Is there a gap in a qubit chain with the move 011 ↔ 110?

Each site of an infinite chain has the states |0⟩, |1⟩, and H = Σhᵢ, where hᵢ acts on 3 consecutive sites as P₁ + P₂, with orthogonal projectors on
P₁: 3|011⟩ − |110⟩
P₂: the span of |000⟩, |100⟩, |101⟩
Bound Δ, the infimum of the positive spectrum over all finite defects and domain walls between zero-energy states.

All bounds are rounded outwards (lower ones down, upper ones up). The percentage width comes from the printed bounds, as does the percentage after “at least”, which is rounded down.

The moves conserve the count N(1). Up to period 3, the repeating pattern on which no term acts is 1.

Upper bounds. H maps a finite defect in such patterns only to other shapes and positions of it, and any positive level among these is at least Δ (z is the Bloch phase per step, tried at ±1). A search of hundreds of defects for low levels gave this example:
- …111 0 111… only hops, in steps of 2. On it 10H = 20 − 3z − 3z⁻¹. At z = 1 this is 7/5.

On 4 sites, h₁+h₂ splits the strings on which it acts into connected classes:
0000 (and 1 more with this spectrum): 2
0001 (and 4 more with this spectrum): 1
0011 0110 1100: [[9,−3,0], [−3,10,−3], [0,−3,11]]/10, characteristic polynomial (x − 1)(100x² − 200x + 81), eigenvalues (10 − √19)/10, 1, (10 + √19)/10
0111 1101: [[9,−3], [−3,11]]/10, characteristic polynomial 10x² − 20x + 9, eigenvalues (10 − √10)/10, (10 + √10)/10
1011 1110: [[19,−3], [−3,1]]/10, characteristic polynomial 10x² − 20x + 1, eigenvalues (10 − 3√10)/10, (10 + 3√10)/10

On 5 sites, h₁+h₂+h₃ has these classes:
00000 (and 1 more with this spectrum): 3
00001 (and 4 more with this spectrum): 2
00010 (and 5 more with this spectrum): 1
00011 00110 01100 11000: [[19,−3,0,0], [−3,10,−3,0], [0,−3,20,−3], [0,0,−3,21]]/10, characteristic polynomial (x − 2)(50x³ − 250x² + 386x − 177), eigenvalues 0.833, 1.78, 2, 2.39
00111 01101 11001: [[9,−3,0], [−3,20,−3], [0,−3,11]]/10, characteristic polynomial (5x − 4)(20x² − 64x + 45), eigenvalues 4/5, (16 − √31)/10, (16 + √31)/10
01011 01110 11010: [[19,−3,0], [−3,10,−3], [0,−3,11]]/10, eigenvalues 7/10, 13/10, 2
01111 11011 11110: [[9,−3,0], [−3,20,−3], [0,−3,1]]/10, characteristic polynomial 100x³ − 300x² + 191x − 9, eigenvalues 0.0512, 0.830, 2.12
10011 10110 11100: [[19,−3,0], [−3,20,−3], [0,−3,11]]/10, eigenvalues 1, 17/10, 23/10
10111 11101: [[19,−3], [−3,11]]/10, eigenvalues 1, 2

A short certificate, checked exactly, is M = 0.4{h₁,h₂} + 0.52{h₂,h₃} + 0.08{h₃,h₄} + 0.57{h₁,h₃} + 0.43{h₂,h₄} + {h₁,h₄} + ΣᵢΣ_P aᵢ(P) Pᵢ ≥ 0, where h = ΣP:
projector | a₁, a₂, a₃, a₄ | 1 − Σa
P₁ | 0.24, 0.08, −0.56, 0.05 | 1.19
P₂ | −0.47, 0.02, 0.17, 0.09 | 1.19
The anticommutators have total weight 1 at each distance up to 3, as in H², and farther terms commute and have products ≥ 0. So the translates of M add up to at most H² − 1.19H, and Δ ≥ 1.19.

Lower bounds. Let εₘ be the least nonzero level of m consecutive terms with open ends. Terms more than 2 apart commute, so their products are ≥ 0, and ‖h‖ ≤ 1. Squaring the block and adding its translates, as Knabe did, then gives Δ ≥ (mεₘ − 2²)/(m − 2), which no length below makes positive. More flexibly, a semidefinite program makes Σᵢⱼhᵢhⱼ/(m − |i − j|) − γΣhᵢ/m + Y⊗1 − 1⊗Y ≥ 0 on the block, where Y acts on the excited states of m − 1 terms, within each class of strings that they connect. Over all translates Y cancels and only distant products are missing, so H² ≥ γH and Δ ≥ γ.
m | largest matrix | εₘ ≥ | in the class of | unknowns in Y | γ | seconds
3 | 4 | 0.0511 | 01111 | 19 | 0.976 | 0.05
4 | 6 | 0.0525 | 101111 | 50 | 1.39999 | 0.08
5 | 10 | 0.0525 | 0111111 | – | not run | 0.02
6 | 15 | 0.0526 | 10111111 | – | not run | 0.04
7 | 21 | 0.0526 | 011111111 | – | not run | 0.07
8 | 35 | 0.0526 | 1011111111 | – | not run | 0.1
9 | 56 | 0.0526 | 01111111111 | – | not run | 0.2

What mattered at m = 4. Each version of that inequality is limited by a worst block state (uncertified), whose products at distance 0, 1, … add up to about the best γ, in units of its energy. With Y = 0 it has 1, 2, 45, 52% of its energy on successive terms, whereas Y forces equal shares.
version | % of its energy in the leading parts of h | products by distance | γ
Y = 0 | P₁: 54, P₂: 46 | 1.000, −1.180, −0.118, ≈0 | none
no products beyond distance 2 | P₂: 100 | 1.000, ≈0, ≈0 | 0.999
full | P₂: 71, P₁: 29 | 1.000, 0.571, −0.171, ≈0 | 1.39999

So 1.39999 ≤ Δ ≤ 7/5, a width of under 0.001% of the upper bound. The level ε₉ ≤ 0.0527, with ≈0, ≈0, ≈0, ≈0, ≈0, 1, 1, 46, 52% of its energy on successive terms, lies at least 96% below Δ: the ends put it inside the bulk gap.